# A lower bound that keeps the on-site repulsion, by freezing one spin at a time: the π electrons of the formamidinium ion

The formamidinium ion (CH₅N₂⁺, SMILES NC=[NH2+], with its heavy atoms numbered from the left). Bond lengths in Å: N1–C, C–N3 1.30. We keep 4 electrons in 3 atom-centred combinations of RHF/cc-pVDZ orbitals, and freeze the other 20. They are 1 = p(N1), 2 = p(C), 3 = p(N3). Only the Coulomb integrals (pp|qq) are kept, and the mean field of the others is included in h.

H = Σ h_pq E_pq + ½ Σ (pq|rs) (E_pq E_rs − δ_qr E_ps), where E_pq = a†_p↑ a_q↑ + a†_p↓ a_q↓. It is defined by these rounded integrals, in units of 10 millihartree, with h_pq = h_qp and (pq|rs) = (qp|rs) = (rs|pq). Any others are zero.
h11 = −177, h22 = −165, h33 = −177, h12 = −15, h13 = 2, h23 = −15
(11|11) = 70, (11|22) = 35, (11|33) = 22, (22|22) = 64, (22|33) = 35, (33|33) = 70

Proved bounds are rounded outwards, gaps and percentages come from the printed bounds, and a number after “at most” is rounded up. Means, estimates and other approximate numbers below are rounded one at a time, so a list of them can miss its exact total in the last digit, and one that shows as zero may just be small.

The aim is to bound the lowest energy E of 4 electrons from below, by an argument whose matrices have only one row for each orbital. Write n1 = E_11, T12 = E_12 + E_21 and so on, and |A|² = A†A.

## A trial state

For an upper bound use a Gutzwiller state ψ. Start from the determinant with these molecular orbitals, given as unnormalized combinations of orbitals 1 to 3:
two electrons in each of (20, 6, −1) and (−1, 6, 20)
Expand it in occupations of the original orbitals, and multiply each term by g_p for every doubly occupied p, with g = (0.55, 0.9, 0.55).
Summing exactly over its 9 determinants gives, for the occupations and the main hops,
⟨n1⟩ ≈ 1.65, ⟨n2⟩ ≈ 0.70, ⟨n3⟩ ≈ 1.65, ⟨T12⟩ ≈ 1.32, ⟨T23⟩ ≈ 1.32
The one-electron part of H has the mean −740.44 and the repulsion 224.17, both rounded up, so E ≤ −516.27.

## Dropping the fluctuations

Measure the charges from round values near their means, δn = n − (1.6, 0.7, 1.7), and let W = ½ Σ (pp|qq) δn_p δn_q, summed over all p and q. Then
H − W = −347.12 − 38.1 n1 − 36.7 n2 − 33.3 n3 − 15 T12 + 2 T13 − 15 T23
Call the matrix of this one-electron operator F. Its eigenvalues, rounded down and checked exactly, are −56.61, −37.69 and −13.81. The Coulomb matrix (pp|qq) is positive definite, so dropping W and filling the lowest levels gives Onsager's bound, E ≥ −347.12 − 2·56.61 − 2·37.69 = −535.72.

That is about 19.45 below the upper bound, and ⟨W⟩ in ψ accounts for 15.15 of it, because hopping keeps the charges fluctuating:
⟨δn1²⟩ ≈ 0.25, ⟨δn2²⟩ ≈ 0.39, ⟨δn3²⟩ ≈ 0.25

## How much on-site repulsion can be kept

The next argument can handle on-site terms ½ u_p δn_p², so take as much of them out of W as leaves the rest a sum of squares. Then Σ u_p c_p² can't exceed Σ (pp|qq) c_p c_q for any charges c that add up to zero. The tightest limits from moving one charge between two orbitals, along with the tightest for each orbital, are
u1 + u2 ≤ 64, u2 + u3 ≤ 64
W is smallest on a pattern of charges near c = (−1, 2, −1), which gives the limit u1 + 4 u2 + u3 ≤ 160.
Each unit of u_p gains about ½ ⟨δn_p²⟩, and the estimates here use unrounded values. Equal values can go up to about 26.7, for an estimated gain of 11.9. By this estimate, it is better to spend where the fluctuation is largest for its coefficient in these limits. Within the limits from every possible c, we maximize a weighted sum of the √(u_p + ū), where ū is the limit for equal values. We try weighting by the fluctuations, and then by how fast each u_p raises the next argument's bound, and keep the u with the higher bound. Tuning numerically gives
u = (47, 15, 47), with an estimated gain of 14.7.
The δn add up to zero, so eliminate δn3 from W′ = W − ½ Σ u_p δn_p² and complete the square in each of the others in turn. The weights are about 1.0 and 0.75, both positive, so W′ ≥ 0, and dropping it leaves a Hubbard model.

## Freezing one spin at a time

Let z_p = n_p − 1 and s_pσ = 2 a†_pσ a_pσ − 1, which is ±1. Then ½ u_p z_p² = Δ_p (1 + s_p↑ s_p↓), with Δ = u/4. Following Langer and Mattis, give half of this interaction to each spin. The up electrons then move in a potential ±Δ_p that the down electrons set:
K↑ = Σ M_pq (a†_p↑ a_q↑ − ½ δ_pq), with M_pq = f_pq + δ_pq Δ_p s_p↓,
and likewise for K↓. Off the diagonal, f = F. On it, f_pp = F_pp − u_p z̄_p − μ − v_p, where z̄ = z − δn is roughly the mean of z, and μ is a chemical potential, which is tuned, and usually puts zero between the filled and empty eigenvalues of f, or near a half-filled one. The terms v_p z_p are held back to cancel ones that the squares will produce, so v is adjusted to match those, both before and after the squares are rounded. Take
Δ = (11.75, 3.75, 11.75)
z̄ = (0.6, −0.3, 0.7)
μ = −31
v = (−8.1, 1.2, −8.1)
Then f has the diagonal (−27.2, −2.4, −27.1). The constant gains tr F + Σ Δ + ½ Σ u z̄² + μ Σ z, and becomes −347.12 − 108.1 + 27.25 + 20.65 − 31 = −438.32. So
H ≥ K↑ + K↓ − 438.32 − 8.1 z1 + 1.2 z2 − 8.1 z3

For two vectors χ and φ, let C = Σ χ_p a_p↑ and B = Σ (Mφ)_p a_p↑. The s_p↓ commute with every a_q↑, so B†B + BB† is just |Mφ|², and the terms with six fermion operators cancel between these two squares:
|wC + B|² + |wC† − B†|² = w² |χ|² + |Mφ|² + w ([C†, B] + [B†, C])
If the χ and φ run over dual bases, the commutators add up to 4K↑. Since s² = 1, |Mφ|² = φ·Qφ + 2 Σ Δ_p φ_p (fφ)_p s_p↓, where Q = f² + Δ². So, dividing by 4w and adding the two spins,
K↑ + K↓ ≥ −Σ (w |χ|² + φ·Qφ/w)/2 − Σ r_p z_p, with r_p = Δ_p Σ φ_p (fφ)_p/w,
where the unlabelled sums run over the basis, and each member has its own w > 0. Call the first sum the cost. The lower triangle of Q, rounded, is
1: 1107
2: 414, 470
3: 116, 413, 1101

## Choosing the basis

The simplest choice makes χ = φ each orbital in turn, with w = √Q_pp. The cost is then about 33.3 + 21.7 + 33.2 = 88.2, which would give about −526.5 if the terms in z still cancelled. That wastes the off-diagonal part of Q. Replacing the basis vector φ⁽ᵏ⁾ by φ⁽ᵏ⁾ − x φ⁽ʲ⁾, and χ⁽ʲ⁾ by χ⁽ʲ⁾ + x χ⁽ᵏ⁾, keeps the bases dual. To second order it is best at x = Q_jk/(w_j (w_j + w_k)), where it gains Q_jk²/(2 w_j w_k (w_j + w_k)). These are the pairs with a Q_jk that is not rounded to zero, or the twelve largest if there are more, worked out from the unrounded Q.

| j, k | x | estimated gain |
| --- | --- | --- |
| 1, 2 | 0.23 | 2.16 |
| 1, 3 | 0.05 | 0.09 |
| 2, 3 | 0.35 | 2.16 |

No basis can bring the cost below the trace of √Q, which is about 82.9. That is reached when Σ w χχᵀ = √Q, so take the χ from completing squares in √Q, which to first order gives the x above. We choose the basis before the last adjustment of v, and so with a Q slightly different from the one shown. The dual vectors φ form a triangular matrix. Round it to one decimal, move entries below its diagonal by 0.1 where that lowers the cost, and drop those that gain almost nothing. The χ are then the exact duals of the φ, and are shown rounded. Each w is near √(φ·Qφ/|χ|²), and each cost (w |χ|² + φ·Qφ/w)/2 is rounded up.

| φ | χ | φ·Qφ | w | cost |
| --- | --- | --- | --- | --- |
| (1, 0, 0) | (1, 0.2, 0) | 1107 | 33 | 33.94 |
| (−0.2, 1, 0) | (0, 1, 0.5) | 348.5 | 17 | 20.88 |
| (0.1, −0.5, 1) | (0, 0, 1) | 799.4 | 28 | 28.28 |

They give r ≈ (−8.079, 1.157, −8.141). Since |z_p| ≤ 1, what is left of Σ (v_p − r_p) z_p is at least −0.11. Hence
E ≥ −438.32 − 33.94 − 20.88 − 28.28 − 0.11 = −521.53
which closes 73% of the gap between Onsager's bound and the upper bound.

## Where the slack is

The lower bound is at most 5.26 below the upper bound. Evaluating each nonnegative part in ψ shows where that slack lies.

| part | slack |
| --- | --- |
| W′, the repulsion that was dropped | 0.45 |
| the squares of the first row | 2.21 |
| the squares of the second row | 0.39 |
| the squares of the third row | 2.08 |
| rounding, and the leftover terms in z | 0.13 |

## Result

So −521.53 ≤ E ≤ −516.27 is proved for this Hamiltonian. The window is 5.26 wide (about 53 millihartree). Diagonalizing in floating point gives E ≈ −516.33, which isn't part of the proof.

# The same method for the π electrons of the formamidinium ion with its C–N3 bond stretched to 1.85 Å

The formamidinium ion (CH₅N₂⁺, SMILES NC=[NH2+], with its heavy atoms numbered from the left), with its C–N3 bond stretched from 1.30 to 1.85 Å. Bond lengths in Å: N1–C 1.30. We keep 4 electrons in 3 atom-centred combinations of RHF/cc-pVDZ orbitals, and freeze the other 20. They are 1 = p(N1), 2 = p(C), 3 = p(N3). Only the Coulomb integrals (pp|qq) are kept, and the mean field of the others is included in h.

H = Σ h_pq E_pq + ½ Σ (pq|rs) (E_pq E_rs − δ_qr E_ps), where E_pq = a†_p↑ a_q↑ + a†_p↓ a_q↓. It is defined by these rounded integrals, in units of 10 millihartree, with h_pq = h_qp and (pq|rs) = (qp|rs) = (rs|pq). Any others are zero.
h11 = −168, h22 = −149, h33 = −165, h12 = −15, h13 = 1, h23 = −6
(11|11) = 71, (11|22) = 35, (11|33) = 18, (22|22) = 63, (22|33) = 26, (33|33) = 66

The aim is to bound the lowest energy E of 4 electrons from below, by an argument whose matrices have only one row for each orbital.

## A trial state

For an upper bound use a Gutzwiller state ψ. Start from the determinant with these molecular orbitals, given as unnormalized combinations of orbitals 1 to 3:
two electrons in each of (20, 9, 0) and (−1, 2, 20)
Expand it in occupations of the original orbitals, and multiply each term by g_p for every doubly occupied p, with g = (0.55, 0.8, 0.55).
Summing exactly over its 9 determinants gives, for the occupations and the main hops,
⟨n1⟩ ≈ 1.39, ⟨n2⟩ ≈ 0.66, ⟨n3⟩ ≈ 1.94, ⟨T12⟩ ≈ 1.70, ⟨T23⟩ ≈ 0.54
The one-electron part of H has the mean −682.71 and the repulsion 199.07, both rounded up, so E ≤ −483.64.

## Dropping the fluctuations

Measure the charges from round values near their means, δn = n − (1.4, 0.7, 1.9), and let W = ½ Σ (pp|qq) δn_p δn_q, summed over all p and q. Then
H − W = −320.905 − 45.4 n1 − 38 n2 − 29.2 n3 − 15 T12 + T13 − 6 T23
Its eigenvalues, rounded down and checked exactly, are −57.46, −33.05 and −22.1. The Coulomb matrix (pp|qq) is positive definite, so dropping W and filling the lowest levels gives Onsager's bound, E ≥ −320.905 − 2·57.46 − 2·33.05 = −501.925.

That is about 18.29 below the upper bound, and ⟨W⟩ in ψ accounts for 11.57 of it, because hopping keeps the charges fluctuating:
⟨δn1²⟩ ≈ 0.31, ⟨δn2²⟩ ≈ 0.33, ⟨δn3²⟩ ≈ 0.05

## How much on-site repulsion can be kept

The next argument can handle on-site terms ½ u_p δn_p², so take as much of them out of W as leaves the rest a sum of squares. Then Σ u_p c_p² can't exceed Σ (pp|qq) c_p c_q for any charges c that add up to zero. The tightest limits from moving one charge between two orbitals, along with the tightest for each orbital, are
u1 + u2 ≤ 64, u2 + u3 ≤ 77
W is smallest on a pattern of charges near c = (−2, 3, −1), which gives the limit 4 u1 + 9 u2 + u3 ≤ 413.
Equal values can go up to about 29.5, for an estimated gain of 10.1. Tuning numerically gives
u = (43, 19, 56), with an estimated gain of 11.2.
The δn add up to zero, so eliminate δn3 from W′ = W − ½ Σ u_p δn_p² and complete the square in each of the others in turn. The weights are about 1.0 and 0.75, both positive, so W′ ≥ 0, and dropping it leaves a Hubbard model.

## Freezing one spin at a time

Take
Δ = (10.75, 4.75, 14)
z̄ = (0.4, −0.3, 0.9)
μ = −35
v = (−6.3, 2.2, −12.2)
Then f has the diagonal (−21.3, 0.5, −32.4). The constant gains tr F + Σ Δ + ½ Σ u z̄² + μ Σ z, and becomes −320.905 − 112.6 + 29.5 + 26.975 − 35 = −412.03. So
H ≥ K↑ + K↓ − 412.03 − 6.3 z1 + 2.2 z2 − 12.2 z3

The lower triangle of Q, rounded, is
1: 795
2: 306, 284
3: 36, 176, 1283

## Choosing the basis

The simplest choice makes χ = φ each orbital in turn, with w = √Q_pp. The cost is then about 28.2 + 16.8 + 35.8 = 80.8, which would give about −492.8 if the terms in z still cancelled. That wastes the off-diagonal part of Q. These are the pairs with a Q_jk that is not rounded to zero, or the twelve largest if there are more, worked out from the unrounded Q.

| j, k | x | estimated gain |
| --- | --- | --- |
| 1, 2 | 0.24 | 2.19 |
| 1, 3 | 0.02 | 0.01 |
| 2, 3 | 0.20 | 0.49 |

No basis can bring the cost below the trace of √Q, which is about 77.7. That is reached when Σ w χχᵀ = √Q, so take the χ from completing squares in √Q, which to first order gives the x above.

| φ | χ | φ·Qφ | w | cost |
| --- | --- | --- | --- | --- |
| (1, 0, 0) | (1, 0.3, −0.01) | 795.3 | 27 | 29.45 |
| (−0.3, 1, 0) | (0, 1, 0.3) | 171.8 | 13 | 13.7 |
| (0.1, −0.3, 1) | (0, 0, 1) | 1199.3 | 35 | 34.64 |

They give r ≈ (−6.241, 2.138, −12.200). Since |z_p| ≤ 1, what is left of Σ (v_p − r_p) z_p is at least −0.13. Hence
E ≥ −412.03 − 29.45 − 13.7 − 34.64 − 0.13 = −489.95
which closes 65% of the gap between Onsager's bound and the upper bound.

## Where the slack is

The lower bound is at most 6.31 below the upper bound.

| part | slack |
| --- | --- |
| W′, the repulsion that was dropped | 0.34 |
| the squares of the first row | 1.66 |
| the squares of the second row | 0.17 |
| the squares of the third row | 4.02 |
| rounding, and the leftover terms in z | 0.11 |
| rounding of the total and of the rows above | 0.01 |

## Result

So −489.95 ≤ E ≤ −483.64 is proved for this Hamiltonian. The window is 6.31 wide (about 63 millihartree). Diagonalizing in floating point gives E ≈ −483.70, which isn't part of the proof.

# The same method for the π electrons of the molecule C=CC=NC with its C2–C3–N–C5 dihedral at 180°

The molecule C₄H₇N (SMILES C=CC=NC, with its heavy atoms numbered from the left), with its C2–C3–N–C5 dihedral at 180°. Bond lengths in Å: C1–C2 1.33; C3–N 1.26. We keep 4 electrons in 4 atom-centred combinations of RHF/6-31G orbitals, and freeze the other 34. They are 1 = p(C1), 2 = p(C2), 3 = p(C3), 4 = p(N). Only the Coulomb integrals (pp|qq) are kept, and the mean field of the others is included in h.

H = Σ h_pq E_pq + ½ Σ (pq|rs) (E_pq E_rs − δ_qr E_ps), where E_pq = a†_p↑ a_q↑ + a†_p↓ a_q↓. It is defined by these rounded integrals, in units of 10 millihartree, with h_pq = h_qp and (pq|rs) = (qp|rs) = (rs|pq). Any others are zero.
h11 = −104, h22 = −121, h33 = −125, h44 = −121, h12 = −15, h13 = 1, h14 = 1, h23 = −13, h24 = 1, h34 = −17
(11|11) = 60, (11|22) = 33, (11|33) = 20, (11|44) = 14, (22|22) = 63, (22|33) = 31, (22|44) = 21, (33|33) = 62, (33|44) = 35, (44|44) = 73

The aim is to bound the lowest energy E of 4 electrons from below, by an argument whose matrices have only one row for each orbital.

## A trial state

For an upper bound use a Gutzwiller state ψ. Start from the determinant with these molecular orbitals, given as unnormalized combinations of orbitals 1 to 4:
two electrons in each of (−1, 1, 6, 10) and (20, 14, 3, −2)
Expand it in occupations of the original orbitals, and multiply each term by g_p for every doubly occupied p, with g = (0.45, 0.9, 0.9, 0.45).
Summing exactly over its 36 determinants gives, for the occupations and the main hops,
⟨n1⟩ ≈ 1.01, ⟨n2⟩ ≈ 0.98, ⟨n3⟩ ≈ 0.91, ⟨n4⟩ ≈ 1.10, ⟨T12⟩ ≈ 1.74, ⟨T23⟩ ≈ 0.56, ⟨T34⟩ ≈ 1.74
The one-electron part of H has the mean −533.81 and the repulsion 172.28, both rounded up, so E ≤ −361.53.

## Dropping the fluctuations

Measure the charges from round values near their means, δn = n − (1, 1, 0.9, 1.1), and let W = ½ Σ (pp|qq) δn_p δn_q, summed over all p and q. Then
H − W = −282.825 − 7.6 n1 − 5.5 n2 − 10.7 n3 − 10.7 n4 − 15 T12 + T13 + T14 − 13 T23 + T24 − 17 T34
Its eigenvalues, rounded down and checked exactly, are −31.8, −20.43, 1.66 and 16.06. The Coulomb matrix (pp|qq) is positive definite, so dropping W and filling the lowest levels gives Onsager's bound, E ≥ −282.825 − 2·31.8 − 2·20.43 = −387.285.

That is about 25.76 below the upper bound, and ⟨W⟩ in ψ accounts for 19.21 of it, because hopping keeps the charges fluctuating:
⟨δn1²⟩ ≈ 0.29, ⟨δn2²⟩ ≈ 0.32, ⟨δn3²⟩ ≈ 0.32, ⟨δn4²⟩ ≈ 0.29

## How much on-site repulsion can be kept

The next argument can handle on-site terms ½ u_p δn_p², so take as much of them out of W as leaves the rest a sum of squares. Then Σ u_p c_p² can't exceed Σ (pp|qq) c_p c_q for any charges c that add up to zero. The tightest limits from moving one charge between two orbitals, along with the tightest for each orbital, are
u1 + u2 ≤ 57, u2 + u3 ≤ 63, u3 + u4 ≤ 65
W is smallest on a pattern of charges near c = (−1, 2, −2, 1), which gives the limit u1 + 4 u2 + 4 u3 + u4 ≤ 249.
Equal values can go up to about 24.8, for an estimated gain of 15.1. Tuning numerically gives
u = (34, 18, 20, 39), with an estimated gain of 16.7.
With these values, the rest of W is smallest on a pattern of charges near c = (−1, 1, −1, 1), which gives the limit u1 + u2 + u3 + u4 ≤ 114.
The δn add up to zero, so eliminate δn4 from W′ = W − ½ Σ u_p δn_p² and complete the square in each of the others in turn. The weights are about 16, 2.5 and 1.0, all positive, so W′ ≥ 0, and dropping it leaves a Hubbard model.

## Freezing one spin at a time

Take
Δ = (8.5, 4.5, 5, 9.75)
z̄ = (0, 0, −0.1, 0.1)
μ = −10
v = (0.1, 0.1, 0.3, −1.2)
Then f has the diagonal (2.3, 4.4, 1, −3.4). The constant gains tr F + Σ Δ + ½ Σ u z̄² + μ Σ z, and becomes −282.825 − 34.5 + 27.75 + 0.295 = −289.28. So
H ≥ K↑ + K↓ − 289.28 + 0.1 z1 + 0.1 z2 + 0.3 z3 − 1.2 z4

The lower triangle of Q, rounded, is
1: 305
2: −113, 435
3: 181, −102, 485
4: −33, 207, 29, 398

## Choosing the basis

The simplest choice makes χ = φ each orbital in turn, with w = √Q_pp. The cost is then about 17.5 + 20.8 + 22.0 + 19.9 = 80.2, which would give about −369.5 if the terms in z still cancelled. That wastes the off-diagonal part of Q. These are the pairs with a Q_jk that is not rounded to zero, or the twelve largest if there are more, worked out from the unrounded Q.

| j, k | x | estimated gain |
| --- | --- | --- |
| 1, 2 | −0.17 | 0.45 |
| 1, 3 | 0.26 | 1.08 |
| 1, 4 | −0.05 | 0.04 |
| 2, 3 | −0.11 | 0.27 |
| 2, 4 | 0.24 | 1.26 |
| 3, 4 | 0.03 | 0.02 |

No basis can bring the cost below the trace of √Q, which is about 77.0. That is reached when Σ w χχᵀ = √Q, so take the χ from completing squares in √Q, which to first order gives the x above.

| φ | χ | φ·Qφ | w | cost |
| --- | --- | --- | --- | --- |
| (1, 0, 0, 0) | (1, −0.2, 0.32, −0.03) | 304.5 | 16 | 18.67 |
| (0.2, 1, 0, 0) | (0, 1, −0.1, 0.29) | 401.8 | 19 | 20.97 |
| (−0.3, 0.1, 1, 0) | (0, 0, 1, 0.1) | 394.3 | 20 | 19.96 |
| (0, −0.3, −0.1, 1) | (0, 0, 0, 1) | 305.5 | 17 | 17.49 |

They give r ≈ (0.07, 0.07, 0.24, −1.15). Since |z_p| ≤ 1, what is left of Σ (v_p − r_p) z_p is at least −0.17. Hence
E ≥ −289.28 − 18.67 − 20.97 − 19.96 − 17.49 − 0.17 = −366.54
which closes 81% of the gap between Onsager's bound and the upper bound.

## Where the slack is

The lower bound is at most 5.01 below the upper bound.

| part | slack |
| --- | --- |
| W′, the repulsion that was dropped | 2.53 |
| the squares of the first row | 0.24 |
| the squares of the second row | 0.76 |
| the squares of the third row | 0.80 |
| the squares of the fourth row | 0.50 |
| rounding, and the leftover terms in z | 0.18 |

## Result

So −366.54 ≤ E ≤ −361.53 is proved for this Hamiltonian. The window is 5.01 wide (about 50 millihartree). Diagonalizing in floating point gives E ≈ −361.74, which isn't part of the proof.

# The same method for two C–H σ bonds of methylborane

Methylborane (CH₅B, SMILES CB). Bond lengths in Å: C–H3, C–H5 1.09. We keep 4 electrons in 4 atom-centred combinations of RHF/6-31G orbitals, and freeze the other 12. They are 1 = sp(C→H3), 2 = s(H3), 3 = sp(C→H5), 4 = s(H5). Only the Coulomb integrals (pp|qq) and the larger exchange integrals (pq|pq) are kept, and the mean field of the others is included in h.

H = Σ h_pq E_pq + ½ Σ (pq|rs) (E_pq E_rs − δ_qr E_ps), where E_pq = a†_p↑ a_q↑ + a†_p↓ a_q↓. It is defined by these rounded integrals, in units of 10 millihartree, with h_pq = h_qp and (pq|rs) = (qp|rs) = (rs|pq). Any others are zero.
h11 = −195, h22 = −148, h33 = −195, h44 = −148, h12 = −40, h13 = −6, h14 = −5, h23 = −5, h24 = −6, h34 = −40
(11|11) = 78, (11|22) = 49, (11|33) = 65, (11|44) = 38, (22|22) = 82, (22|33) = 38, (22|44) = 26, (33|33) = 78, (33|44) = 49, (44|44) = 82
(13|13) = 7

The aim is to bound the lowest energy E of 4 electrons from below, by an argument whose matrices have only one row for each orbital.

## A trial state

For an upper bound use a Gutzwiller state ψ. Start from the determinant with these molecular orbitals, given as unnormalized combinations of orbitals 1 to 4:
two electrons in each of (4, 3, 0, 0) and (0, 0, 4, 3)
Expand it in occupations of the original orbitals, and multiply each term by g_p for every doubly occupied p, with g = (0.7, 1, 0.7, 1).
Summing exactly over its 16 determinants gives, for the occupations and the main hops,
⟨n1⟩ ≈ 1.09, ⟨n2⟩ ≈ 0.91, ⟨n3⟩ ≈ 1.09, ⟨n4⟩ ≈ 0.91, ⟨T12⟩ ≈ 1.96, ⟨T13⟩ ≈ 0.00, ⟨T14⟩ ≈ 0.00, ⟨T23⟩ ≈ 0.00, ⟨T24⟩ ≈ 0.00, ⟨T34⟩ ≈ 1.96
The one-electron part of H has the mean −851.329 and the repulsion 293.502, both rounded up, so E ≤ −557.82.

## Dropping the fluctuations

Measure the charges from round values near their means, δn = n − (1.1, 0.9, 1.1, 0.9), and let W = ½ Σ (pp|qq) δn_p δn_q, summed over all p and q. Each exchange integral contributes ½ (pq|pq)(T_pq² − n_p − n_q) to H. Centre its square in the same way, and let
X = 3.5 T13²
Then
H − W − X = −432.77 − 1.9 n1 + 3.9 n2 − 1.9 n3 + 3.9 n4 − 40 T12 − 6 T13 − 5 T14 − 5 T23 − 6 T24 − 40 T34
Its eigenvalues, rounded down and checked exactly, are −50.1, −28.12, 40.09 and 42.11. The Coulomb matrix (pp|qq) is positive definite, so dropping W and X and filling the lowest levels gives Onsager's bound, E ≥ −432.77 − 2·50.1 − 2·28.12 = −589.21.

That is about 31.39 below the upper bound, and ⟨W⟩ in ψ accounts for 25.39 of it, because hopping keeps the charges fluctuating:
⟨δn1²⟩ ≈ 0.41, ⟨δn2²⟩ ≈ 0.41, ⟨δn3²⟩ ≈ 0.41, ⟨δn4²⟩ ≈ 0.41

## How much on-site repulsion can be kept

The next argument can handle on-site terms ½ u_p δn_p², so take as much of them out of W as leaves the rest a sum of squares. Then Σ u_p c_p² can't exceed Σ (pp|qq) c_p c_q for any charges c that add up to zero. The tightest limits from moving one charge between two orbitals, along with the tightest for each orbital, are
u1 + u2 ≤ 62, u1 + u3 ≤ 26, u3 + u4 ≤ 62
W is smallest on a pattern of charges near c = (4, −1, −4, 1), which gives the limit 16 u1 + u2 + 16 u3 + u4 ≤ 352.
Equal values can go up to about 10.3, for an estimated gain of 8.5. Tuning numerically gives
u = (4, 41, 4, 41), with an estimated gain of 18.4.
With these values, the rest of W is smallest on a pattern of charges near c = (1, −1, −1, 1), which gives the limit u1 + u2 + u3 + u4 ≤ 94.
The δn add up to zero, so eliminate δn4 from W′ = W − ½ Σ u_p δn_p² and complete the square in each of the others in turn. The weights are about 20, 6.3 and 0.91, all positive, so W′ ≥ 0, and dropping it leaves a Hubbard model.

## Freezing one spin at a time

Take
Δ = (1, 10.25, 1, 10.25)
z̄ = (0.1, −0.1, 0.1, −0.1)
μ = 2
v = (−0.1, 1.3, −0.1, 1.4)
Then f has the diagonal (−4.2, 4.7, −4.2, 4.6). The constant gains tr F + Σ Δ + ½ Σ u z̄² + μ Σ z, and becomes −432.77 + 4 + 22.5 + 0.45 = −405.82. So
H ≥ K↑ + K↓ − 405.82 − 0.1 z1 + 1.3 z2 − 0.1 z3 + 1.4 z4

The lower triangle of Q, rounded, is
1: 1680
2: 40, 1788
3: 450, 478, 1680
4: 478, 344, 44, 1787

## Choosing the basis

The simplest choice makes χ = φ each orbital in turn, with w = √Q_pp. The cost is then about 41.0 + 42.3 + 41.0 + 42.3 = 166.6, which would give about −572.4 if the terms in z still cancelled. That wastes the off-diagonal part of Q. These are the pairs with a Q_jk that is not rounded to zero, or the twelve largest if there are more, worked out from the unrounded Q.

| j, k | x | estimated gain |
| --- | --- | --- |
| 1, 2 | 0.01 | 0.01 |
| 1, 3 | 0.13 | 0.74 |
| 1, 4 | 0.14 | 0.79 |
| 2, 3 | 0.14 | 0.79 |
| 2, 4 | 0.10 | 0.39 |
| 3, 4 | 0.01 | 0.01 |

No basis can bring the cost below the trace of √Q, which is about 163.7. That is reached when Σ w χχᵀ = √Q, so take the χ from completing squares in √Q, which to first order gives the x above.

| φ | χ | φ·Qφ | w | cost |
| --- | --- | --- | --- | --- |
| (1, 0, 0, 0) | (1, 0, 0.1, 0.1) | 1680 | 41 | 41.4 |
| (0, 1, 0, 0) | (0, 1, 0.1, 0.1) | 1788 | 42 | 42.71 |
| (−0.1, −0.1, 1, 0) | (0, 0, 1, 0) | 1529.5 | 39 | 39.11 |
| (−0.1, −0.1, 0, 1) | (0, 0, 0, 1) | 1658.3 | 41 | 40.73 |

They give r ≈ (−0.097, 1.247, −0.079, 1.425). Since |z_p| ≤ 1, what is left of Σ (v_p − r_p) z_p is at least −0.11. Hence
E ≥ −405.82 − 41.4 − 42.71 − 39.11 − 40.73 − 0.11 = −569.88
which closes 62% of the gap between Onsager's bound and the upper bound.

## Where the slack is

The lower bound is at most 12.06 below the upper bound.

| part | slack |
| --- | --- |
| W′, the repulsion that was dropped | 6.96 |
| X, the exchange squares | 3.47 |
| the squares of the first row | 0.53 |
| the squares of the second row | 0.20 |
| the squares of the third row | 0.51 |
| the squares of the fourth row | 0.24 |
| rounding, and the leftover terms in z | 0.12 |
| rounding of the total and of the rows above | 0.03 |

## Result

So −569.88 ≤ E ≤ −557.82 is proved for this Hamiltonian. The window is 12.06 wide (about 121 millihartree). Diagonalizing in floating point gives E ≈ −558.12, which isn't part of the proof.